Lehmann's and Ritz's bounds from two functions for a linear rotor in an axial field

(a) A linear rotor has H = L² + V with V = −(1/2) cos θ + 4 cos²θ, in units of its rotational constant. E₀ < E₁ < … are its levels among functions of θ alone. Enclose E₀ and E₁ with 2 × 2 matrices.
(b) As in (a), with V = −cos θ + 4 cos²θ.

Bounds, including those on roots, are rounded outwards (lower ones down, upper ones up). Percentage gaps come from the rounded numbers as printed.

(a) Here ∇²ψ = ψ″ + ψ′ cot θ, with weight sin θ. With c = cos θ ∈ [−1, 1], V = 4c² − c/2.

Without V, level n is n(n + 1). Since
  V + 1/64 = 4c² − c/2 + 1/64 = 4(c − 1/16)² ≥ 0
min–max gives E₂ ≥ 6 − 1/64 = 383/64 > 47/8.

Put K = H − 47/8, and take χ₁ = 1 and χ₂ = c. Then Kχ₁ = 4c² − c/2 − 47/8 and Kχ₂ = 4c³ − c²/2 − 31c/8. Averaging over the normalized measure, ⟨cⁿ⁺²⟩/⟨cⁿ⟩ = (n + 1)/(n + 3) and odd moments vanish, so ⟨c²⟩ = 1/3, ⟨c⁴⟩ = 1/5 and ⟨c⁶⟩ = 1/7. Then
  A₁₁ = (χ₁, Kχ₁) = ⟨4c² − c/2 − 47/8⟩ = 4/3 − 47/8 = −109/24
  A₁₂ = (χ₁, Kχ₂) = ⟨4c³ − c²/2 − 31c/8⟩ = −1/6
  A₂₂ = (χ₂, Kχ₂) = ⟨4c⁴ − c³/2 − 31c²/8⟩ = 4/5 − 31/24 = −59/120
  B₁₁ = (Kχ₁, Kχ₁) = ⟨16c⁴ − 4c³ − 187c²/4 + 47c/8 + 2209/64⟩ = 16/5 − 187/12 + 2209/64 = 21247/960
  B₁₂ = (Kχ₁, Kχ₂) = ⟨16c⁵ − 4c⁴ − 155c³/4 + 39c²/8 + 1457c/64⟩ = −4/5 + 13/8 = 33/40
  B₂₂ = (Kχ₂, Kχ₂) = ⟨16c⁶ − 4c⁵ − 123c⁴/4 + 31c³/8 + 961c²/64⟩ = 16/7 − 123/20 + 961/192 = 7667/6720
and the overlaps are S = [[1, 0], [0, 1/3]]. A is negative definite, with determinant 2117/960.

Write E = 47/8 − s. Ritz's det(A + sS) = 0 is 960s² − 5776s + 6351 = 0, with roots of at least 4.56 and 1.44. Lehmann's det(B + sA) = 0 is 14226240s² − 101854128s + 158509901 = 0, with roots of at most 4.88 and 2.29. The latter is Ritz's method for 1/K on the vectors Kχ, and gives lower bounds on E₀ and E₁, since K has no third negative level.

So 0.99 ≤ E₀ ≤ 1.32 and 3.58 ≤ E₁ ≤ 4.44, gaps of 10% and 27% of the numerical spacing. The uncertified numerical values are 1.109 and 4.286.

(b) With c = cos θ ∈ [−1, 1], V = 4c² − c.

Without V, level n is n(n + 1). Since
  V + 1/16 = 4c² − c + 1/16 = 4(c − 1/8)² ≥ 0
min–max gives E₂ ≥ 6 − 1/16 = 95/16 > 35/6.

Put K = H − 35/6, and take χ₁ = 1 and χ₂ = c. Then Kχ₁ = 4c² − c − 35/6 and Kχ₂ = 4c³ − c² − 23c/6. Averaging over the normalized measure, ⟨cⁿ⁺²⟩/⟨cⁿ⟩ = (n + 1)/(n + 3) and odd moments vanish, so ⟨c²⟩ = 1/3, ⟨c⁴⟩ = 1/5 and ⟨c⁶⟩ = 1/7. Then
  A₁₁ = (χ₁, Kχ₁) = ⟨4c² − c − 35/6⟩ = 4/3 − 35/6 = −9/2
  A₁₂ = (χ₁, Kχ₂) = ⟨4c³ − c² − 23c/6⟩ = −1/3
  A₂₂ = (χ₂, Kχ₂) = ⟨4c⁴ − c³ − 23c²/6⟩ = 4/5 − 23/18 = −43/90
  B₁₁ = (Kχ₁, Kχ₁) = ⟨16c⁴ − 8c³ − 137c²/3 + 35c/3 + 1225/36⟩ = 16/5 − 137/9 + 1225/36 = 3961/180
  B₁₂ = (Kχ₁, Kχ₂) = ⟨16c⁵ − 8c⁴ − 113c³/3 + 29c²/3 + 805c/36⟩ = −8/5 + 29/9 = 73/45
  B₂₂ = (Kχ₂, Kχ₂) = ⟨16c⁶ − 8c⁵ − 89c⁴/3 + 23c³/3 + 529c²/36⟩ = 16/7 − 89/15 + 529/108 = 4727/3780
and the overlaps are S = [[1, 0], [0, 1/3]]. A is negative definite, with determinant 367/180.

Write E = 35/6 − s. Ritz's det(A + sS) = 0 is 60s² − 356s + 367 = 0, with roots of at least 4.605 and 1.328. Lehmann's det(B + sA) = 0 is 1387260s² − 10246596s + 16933103 = 0, with roots of at most 4.891 and 2.497.

So 0.942 ≤ E₀ ≤ 1.229 and 3.336 ≤ E₁ ≤ 4.506, gaps of 8.9% and 36% of the numerical spacing. The uncertified numerical values are 1.0533 and 4.2842.